Ising model on the square lattice, with J₁, J₂, J₃, J₄, J₆ and h

The infinite square lattice consists of the integer points (x, y), with metric R² = x² + y². Each site has a spin σ = ±1, and H = Σ J σᵢσⱼ − Σ h σᵢ, counting each pair once, with couplings labelled by symmetry class.

class | R² | example | pairs per site
1 | 1 | (0,0) to (1,0) | 2
2 | 2 | (0,0) to (1,1) | 2
3 | 4 | (0,0) to (2,0) | 2
4 | 5 | (0,0) to (2,1) | 4
6 | 9 | (0,0) to (3,0) | 2

Bound the ground-state energy per site, E₀, for (J₁, J₂, J₃, J₄, J₆, h) = (3, 2, −1, −1, 1, 16), (5, 2, 2, 1, 1, 21), (10, 4, 5, 5, −4, 81) and (−12, 5, 1, 4, 2, 14).

With spatial averages M = ⟨σ⟩ and C = ⟨σᵢσⱼ⟩, the energy per site is E = 2J₁C₁ + 2J₂C₂ + 2J₃C₃ + 4J₄C₄ + 2J₆C₆ − hM. An inequality that holds in every state of a small cluster can be averaged over all the cluster's symmetry images. That makes it a linear constraint on these moments in any configuration, periodic or not. Below, a, b, c, … are the values on a cluster's sites, in order, and brackets give the classes of their pairs. Each step adds a constraint that the last optimum violates, and minimizes E again. The steps were picked from a wider search, with the final certificate known.

For (3, 2, −1, −1, 1, 16), E = −16M + 6C₁ + 4C₂ − 2C₃ − 4C₄ + 2C₆. Term by term, E ≥ −34 at the moments (M, C₁, C₂, C₃, C₄, C₆) = (1, −1, −1, 1, 1, −1).
On the pair a (0,0), b (1,0) [in class 1], L₁ = ⟨(1−a)(1−b)⟩ = 1 − 2M + C₁ ≥ 0. It was −2 at the last optimum; now linear programming gives E ≥ −22 at (1, 1, −1, 1, 1, −1).
On (0,0), (3,0) [in class 6], L₂ = ⟨(1−a)(1−b)⟩ = 1 − 2M + C₆ ≥ 0. It was −2; now E ≥ −18 at (1, 1, −1, 1, 1, 1).
On (0,0), (1,1) [in class 2], L₃ = ⟨(1−a)(1−b)⟩ = 1 − 2M + C₂ ≥ 0. It was −2, but (0, −1, −1, 1, 1, −1) still reaches −18.
On the triangle a (0,0), b (2,1), c (1,2) [bc in class 2; ab, ac in 4], ⟨(b+c−a)²⟩ = 3 + 2C₂ − 4C₄ ≥ 1, as the sum is odd, so L₄ = 1 + C₂ − 2C₄ ≥ 0. It was −2; now E ≥ −14 at (0, −1, −1, 1, 0, −1).
On (0,0), (2,0), (0,1) [ac in 1; ab in 3; bc in 4], (a−b+c)² ≥ 1 gives L₅ = 1 + C₁ − C₃ − C₄ ≥ 0. It was −1; now E ≥ −12 at (0, −1, −1, 0, 0, −1).
On (0,0), (1,0), (0,1) [ab, ac in 1; bc in 2], (a+b+c)² ≥ 1 gives L₆ = 1 + 2C₁ + C₂ ≥ 0. It was −2; now E ≥ −34/3 at (1/3, −1/3, −1/3, 1/3, 1/3, −1/3).
On the square a (0,0), b (1,0), c (0,1), d (1,1) [ab, ac, bd, cd in 1; ad, bc in 2], ⟨(a+b+c+d−1)²⟩ = 5 − 8M + 8C₁ + 4C₂ ≥ 1, so L₇ = 1 − 2M + 2C₁ + C₂ ≥ 0. It was −2/3; now E ≥ −11 at (1/2, 0, 0, 1/2, 1/2, 0).
The certificate is E + 11 = 3L₁ + 2L₂ + (5/2)L₃ + L₄ + 2L₅ + (1/2)L₇, in which no term is negative. From above, a search of periodic cells suggests σ = −1 only where 2x + y ≡ 0 mod 4 (4-site cell). Per cell 4 of 8, 4 of 8, 2 of 8, 4 of 16 and 4 of 8 pairs are antiparallel, which matches the optimum, so E₀ = −11.
Relative to the ordering energy (a uniformly random configuration’s energy minus this one’s), 11, the gap went 209%, 100%, 64%, 64%, 27%, 9.1%, 3.0%, 0, and dropping one constraint reopens it to 27% (L₁), 27% (L₂), 27% (L₃), 9.1% (L₄), 9.1% (L₅) or 3.0% (L₇). The simpler choice of σ = +1 everywhere has moments (1, 1, 1, 1, 1, 1), so the certificate's nonzero term is L₇ = 2, and it lies (1/2)·2 = 1 above the lower bound.

For (5, 2, 2, 1, 1, 21), E = −21M + 10C₁ + 4C₂ + 4C₃ + 4C₄ + 2C₆. With L₁ to L₇, E ≥ −37/2 at (1/2, 0, 0, −1, −1, 0).
On a (−1,−1), b (0,0), c (1,0), d (0,1) [bc, bd in 1; ab, cd in 2; ac, ad in 4], ⟨(a+b+c+d−1)²⟩ = 5 − 8M + 4C₁ + 4C₂ + 4C₄ ≥ 1, so L₈ = 1 − 2M + C₁ + C₂ + C₄ ≥ 0. It was −1; now E ≥ −16 at (0, −1, 1, −1, −1, −1).
On the straight row a (−1,0), b (0,0), c (1,0), d (2,0) [ab, bc, cd in 1; ac, bd in 3; ad in 6], ⟨(a+b+c+d−1)²⟩ = 5 − 8M + 6C₁ + 4C₃ + 2C₆ ≥ 1, so L₉ = 2 − 4M + 3C₁ + 2C₃ + C₆ ≥ 0. It was −4; now E ≥ −13 at (1, 1, 1, −1, −1, 1).
On a (1,−1), b (0,0), c (1,0), d (2,0), e (0,1), f (2,1), g (1,2) [ac, bc, be, cd, df in 1; ab, ad, ce, cf, eg, fg in 2; bd, cg, ef in 3; ae, af, bf, bg, de, dg in 4; ag in 6], ⟨(a+b+c+d+e+f+g−2)²⟩ = 11 − 28M + 10C₁ + 12C₂ + 6C₃ + 12C₄ + 2C₆ ≥ 1, so L₁₀ = 5 − 14M + 5C₁ + 6C₂ + 3C₃ + 6C₄ + C₆ ≥ 0. It was −6; now E ≥ −37/4 at (1/4, −1/2, 1/2, 1/2, −1/2, −1/2).
The certificate is E + 37/4 = (55/16)L₁ + (5/16)L₂ + (1/4)L₈ + (17/16)L₉ + (5/8)L₁₀. Take σ = −1 only at (0,0), (1,1), (1,3), with periods (2,2), (2,−2) (8-site 2√2×2√2 cell). Per cell 12 of 16, 4 of 16, 4 of 16, 24 of 32 and 12 of 16 pairs are antiparallel, which matches the optimum, so E₀ = −37/4.
Relative to the ordering energy, 37/4, the gap went 100%, 73%, 41%, 0, and dropping one constraint reopens it to 37% (L₁), 4.5% (L₂), 0.54% (L₈), 44% (L₉) or 41% (L₁₀). For general couplings the multipliers are (11h − 12J₁ − 20J₂ − 4J₃ − 24J₄ − 44J₆)/16 on L₁, (4J₂ + 28J₆ + h − 4J₁ − 12J₃ − 8J₄)/16 on L₂, 2J₂ − 4J₄ on L₇, (12J₁ − 12J₂ − 12J₃ + 40J₄ + 12J₆ − 3h)/4 on L₈, (12J₁ − 12J₂ + 4J₃ + 24J₄ + 12J₆ − 3h)/16 on L₉ and (4J₂ + 4J₃ + h − 4J₁ − 8J₄ − 4J₆)/8 on L₁₀. Varying h alone, the proof holds for 16 ≤ h ≤ 64/3. Below 16 the structure is beaten by σ = −1 only where x + y ≡ 0 mod 2 (2-site √2×√2 cell), with moments (0, −1, 1, 1, −1, −1).

For (10, 4, 5, 5, −4, 81), E = −81M + 20C₁ + 8C₂ + 10C₃ + 20C₄ − 8C₆. With L₁ to L₁₀, E ≥ −71 at (1, 1, 1, −1, 0, 1).
On (0,0), (2,1) [in class 4], L₁₁ = ⟨(1−a)(1−b)⟩ = 1 − 2M + C₄ ≥ 0. It was −1; now E ≥ −897/17 at (11/17, 5/17, 5/17, −11/17, 5/17, 1).
On (0,0), (2,0) [in class 3], L₁₂ = ⟨(1−a)(1−b)⟩ = 1 − 2M + C₃ ≥ 0. It was −16/17; now E ≥ −425/9 at (1/3, −1/3, 5/9, −1/3, −1/3, 1).
On (0,0), (3,0), (1,1) [ac in 2; bc in 4; ab in 6], (b+c−a)² ≥ 1 gives L₁₃ = 1 − C₂ + C₄ − C₆ ≥ 0. It was −8/9; now E ≥ −613/13 at (7/13, 1/13, 1/13, 1/13, 1/13, 1).
On a (0,0), b (1,0), c (2,0), d (0,1), e (1,1), f (2,1), g (1,2) [ab, ad, bc, be, cf, de, ef, eg in 1; ae, bd, bf, ce, dg, fg in 2; ac, bg, df in 3; af, ag, cd, cg in 4], ⟨(a+b+c+d+e+f+g−4)²⟩ = 23 − 56M + 16C₁ + 12C₂ + 6C₃ + 8C₄ ≥ 1, so L₁₄ = 11 − 28M + 8C₁ + 6C₂ + 3C₃ + 4C₄ ≥ 0. It was −32/13; now E ≥ −41 at (5/7, 3/7, 3/7, 3/7, 3/7, 1).
On a (0,−1), b (−1,0), c (0,0), d (1,0), e (2,0), f (0,1), g (1,1), k (2,1), l (1,2) [ac, bc, cd, cf, de, dg, ek, fg, gk, gl in 1; ab, ad, bf, cg, df, dk, eg, fl, kl in 2; af, bd, ce, dl, fk in 3; ae, ag, bg, ck, cl, ef, el in 4; ak, bl in a further class 5, with R² = 8; be in 6; al, bk in a further class 7, with R² = 10], ⟨(a−b+c+d+2e+f+g+k+l−5)²⟩ = 37 − 80M + 20C₁ + 12C₂ + 8C₃ + 16C₄ − 4C₆ ≥ 1, so L₁₅ = 9 − 20M + 5C₁ + 3C₂ + 2C₃ + 4C₄ − C₆ ≥ 0. It was −2/7; now E ≥ −937/23 at (29/69, 17/69, −5/69, −11/69, −5/69, 1).
On (0,0), (1,0), (3,0) [ab in 1; bc in 3; ac in 6], (b+c−a)² ≥ 1 gives L₁₆ = 1 − C₁ + C₃ − C₆ ≥ 0. It was −28/69; now E ≥ −285/7 at (3/7, 1/7, 1/7, −1/7, −1/7, 5/7).
On a (0,−1), b (−2,0), c (−1,0), d (1,0), e (2,0), f (0,1), add these lines, whose means follow the arrows:
  2(c + d) − 2(a + b + e + f) → −4M
  −(bc + de) → −2C₁
  −2(ac + ad + cf + df) → −8C₂
  2(af + cd) → 4C₃
  2(ab + ae + bf + ef) → 8C₄
  −3(bd + ce) → −6C₆
Over 2⁶ states the least sum is −8, so L₁₇ = 4 − 2M − C₁ − 4C₂ + 2C₃ + 4C₄ − 3C₆ ≥ 0. It was −4/7; now E ≥ −121/3 at (5/9, 1/9, 1/3, 1/9, 1/3, 1).
The certificate is E + 121/3 = (8/3)L₁₃ + (7/6)L₁₄ + (7/3)L₁₅ + (1/6)L₁₆ + (5/6)L₁₇ + (1/3)(1 − C₆). Take σ = −1 only at (0,0), (2,2), with periods (3,0), (0,3) (9-site 3×3 cell). Per cell 8 of 18, 6 of 18, 8 of 18, 12 of 36 and 0 of 18 pairs are antiparallel, which matches the optimum, so E₀ = −121/3.
Relative to the ordering energy, 121/3, the gap went 76%, 31%, 17%, 17%, 1.7%, 1.0%, 0.94%, 0, and dropping one constraint reopens it to 1.2% (L₁₃), 1.2% (L₁₄), 1.7% (L₁₅), 0.078% (L₁₆) or 0.94% (L₁₇). As C₂ = 1/3 + (16/3)L₁₃ + (1/3)L₁₄ − (1/3)L₁₅ + (7/3)L₁₆ − (4/3)L₁₇ − (10/3)(1 − C₆), any configuration within ε of E₀ has 1/3 − 10ε ≤ C₂ ≤ 1/3 + 14ε.

For (−12, 5, 1, 4, 2, 14), E = −14M − 24C₁ + 10C₂ + 2C₃ + 16C₄ + 4C₆. With L₁ to L₁₇, E ≥ −52 at (0, 1, −1, 1, −1, −1).
On the sites of L₆, (b+c−a)² ≥ 1 gives L₁₈ = 1 − 2C₁ + C₂ ≥ 0. It was −2; now E ≥ −2072/61 at (0, 37/61, 13/61, −47/61, −1, −1).
On (0,0), (1,0), (2,0) [ab, bc in 1; ac in 3], (a−b+c)² ≥ 1 gives L₁₉ = 1 − 2C₁ + C₃ ≥ 0. It was −60/61; now E ≥ −32 at (0, 1, 1, 1, −1, −1).
On (0,0), (1,0), (2,1) [ab in 1; bc in 2; ac in 4], (a−b+c)² ≥ 1 gives L₂₀ = 1 − C₁ − C₂ + C₄ ≥ 0. It was −2; now E ≥ −268/9 at (0, 1/3, −1/3, 7/9, −1, −1).
On the sites of L₄, (a+b+c)² ≥ 1 gives L₂₁ = 1 + C₂ + 2C₄ ≥ 0. It was −4/3; now E ≥ −51/2 at (1/4, 1/2, 0, 0, −1/2, −1/2).
On the centred square a (0,−1), b (−1,0), c (0,0), d (1,0), e (0,1) [ac, bc, cd, ce in 1; ab, ad, be, de in 2; ae, bd in 3], ⟨(a+b−2c+d+e−1)²⟩ = 9 − 4M − 16C₁ + 8C₂ + 4C₃ ≥ 1, so L₂₂ = 2 − M − 4C₁ + 2C₂ + C₃ ≥ 0. It was −1/4; now E ≥ −25 at (1/4, 1/2, 0, 1/4, −1/2, −1/2).
On a (1,−1), b (0,0), c (1,0), d (2,0), e (−1,1), f (0,1), g (1,1), k (2,1), l (3,1), m (0,2), o (1,2), p (2,2), r (1,3), add:
  −4(a + e + l + r) − 5(b + d + m + p) → −36M
  −4(ac + cg + ef + fg + gk + go + kl + or) − 5(bc + bf + cd + dk + fm + kp + mo + op) → −72C₁
  4(ab + ad + be + dl + em + lp + mr + pr) + bg + cf + ck + dg + fo + gm + gp + ko → 40C₂
  3(bd + bm + dp + mp) + 2(ag + eg + gl + gr) − 4(co + fk) → 12C₃
  4(bk + bo + cm + cp + df + do + fp + km) → 32C₄
  2(ao + cr + ek + fl) → 8C₆
  2(ae + al + er + lr) − 4(bp + dm) → 0, in class 5
Over 2¹³ states the least sum is −48, so L₂₃ = 12 − 9M − 18C₁ + 10C₂ + 3C₃ + 8C₄ + 2C₆ ≥ 0. It was −7/2; now E ≥ −3022/137 at (33/137, 61/137, 5/137, 1, −71/137, −71/137).
On a cluster of 13 sites, optimized weights (not listed), checked on all 2¹³ states, give L₂₄ = 58 − 49M − 68C₁ + 24C₂ − C₃ + 64C₄ + 16C₆ ≥ 0. It was −3516/137; now E ≥ −18 at (3/7, 3/7, 1/7, −1/7, −1/7, −1/7).
The certificate is E + 18 = (2/5)L₁₉ + (3/5)L₂₂ + (2/5)L₂₃ + (1/5)L₂₄. Take σ = −1 only where y ≡ 0, 1 mod 4 (4-site cell). Per cell 2 of 8, 4 of 8, 4 of 8, 12 of 16 and 2 of 8 pairs are antiparallel, and the moments are (0, 1/2, 0, 0, −1/2, 1/2), so E₀ = −18.
Relative to the ordering energy, 18, the gap went 189%, 89%, 78%, 65%, 42%, 39%, 23%, 0, and dropping one constraint reopens it to 1.4% (L₁₉), 0.83% (L₂₂), 2.4% (L₂₃) or 23% (L₂₄). The simpler choice of σ = −1 only where y ≡ 0 mod 3 (3-site cell) has moments (1/3, 1/3, −1/3, 1/3, −1/3, 1), so the certificate's nonzero terms are L₁₉ = 2/3 and L₂₄ = 16/3, and it lies (2/5)·(2/3) + (1/5)·(16/3) = 4/3 above the lower bound.

The searches whose results were kept took 2 s.